The saturation field of the spin-3/2 XX chain with single-ion anisotropy and biquadratic exchange

Each site n ∈ ℤ has a spin Sₙ of length 3/2 (ħ = 1), and

H = H₀ − h Sᶻ_total, with H₀ = Σₙ [SˣₙSˣₙ₊₁ + SʸₙSʸₙ₊₁ + (Sᶻₙ)² − 0.1 (Sₙ·Sₙ₊₁)²].

Bracket h_sat, the least h at which the polarized state is a ground state.

Bounds and percentage ranges are rounded outwards (lower ends down, upper ends up). Excesses come from the printed numbers.

The polarized state has ⟨H₀⟩ = 9/4 − 0.1 × 81/16 = 1.74375 per site. A magnon (one spin lowered by a step) of momentum k costs h + T(k), with T(k) = −1.55 + 2.55 cos k.

With u = cos k, h + T = h + 2.55u − 1.55. This is h + 1 at k = 0 and h − 4.1 at k = π. Over all k, the largest root in h occurs at k = π. Below it a magnon lowers the energy, so h_sat ≥ h₁ = 4.1, where h + T = 2.55(u + 1).

N magnons that change H₀ by E prove h_sat ≥ −E/N. A site named twice is lowered twice. On Bloch sums of the magnon pairs S₁S₁, S₁S₂, S₁S₃ and S₁S₄ with momentum 0, H₀ changes by [[−2.3, 2.1√3, 0, 0], [2.1√3, −3.65, 2.55, 0], [0, 2.55, −3.1, 2.55], [0, 0, 2.55, −3.1]], with lowest level at most −7.8999, so h_sat ≥ 3.9499, not yet above h₁. Each row below limits the span from the first magnon to the last, in sites, which cramps the larger N.

N | greatest span | states | momentum | mean span | h_sat ≥ | above h₁?
2 | 48 | 49 | 0 | 5.8 | 4.1098 | yes
3 | 24 | 325 | π | 8.9 | 4.1120 | yes
4 | 12 | 454 | 0 | 7.1 | 4.0862 | no
5 | 8 | 478 | π | 5.9 | 3.9787 | no
6 | 6 | 392 | 0 | 5.1 | 3.7130 | no

A matrix-product state of bond dimension 16 has ⟨H₀⟩ ≤ 0.80681 and ⟨Sᶻ⟩ ≥ 1.27270 per site, which gives h_sat ≥ (1.74375 − 0.80681)/(1.5 − 1.27270) ≥ 4.1220.

From above, H is the sum of the translates of

K = Sˣ₁Sˣ₂ + Sʸ₁Sʸ₂ + (1/2) [(Sᶻ₁)² + (Sᶻ₂)²] − (1/10) (S₁·S₂)² − h[(1/2) (Sᶻ₁ + Sᶻ₂)],

whose polarized state lies below all its states with 1, 2, 3 and 4 magnons beyond h ≈ 4.100, 4.2405, 3.453 and 2.120 respectively (no larger number needs more than the highest of these), so h_sat ≤ 4.241. Longer runs of sites, and added terms that cancel between translates, give these upper bounds:

cluster | equal shares | best terms added | excess over 4.1220 | time
S₁S₂ | 4.241 | 4.241 | 2.9% | 0.03 s
S₁S₂S₃ | 4.331 | 4.189 | 1.6% | 0.08 s
S₁…S₄ | 4.344 | 4.166 | 1.1% | 0.2 s

So 4.1220 ≤ h_sat ≤ 4.166, which exceeds h₁ by 0.53 to 1.61%. The lower bound comes from the matrix-product state, and the upper from the row S₁…S₄, by separate certificates that are not printed.

With coupling g on (Sₙ·Sₙ₊₁)², and 2, 3 and 4 magnons kept within spans of only 32, 16 and 10 sites, which can understate or hide their binding:

g | h₁ | reached at | from 2 to 4 magnons | best upper bound on S₁…S₄
−0.05 | 4.55 | k = π | not needed | 4.5501
−0.15 | 3.65 | k = π | 3.8914 (N = 4) | 4.0444
−0.2 | 3.2 | k = π | 3.8033 (N = 4) | 4.0340
−0.3 | 2.3 | k = π | 3.7806 (N = 4) | 4.1991
−0.4 | 1.4 | k = π | 3.8804 (N = 3) | 4.3880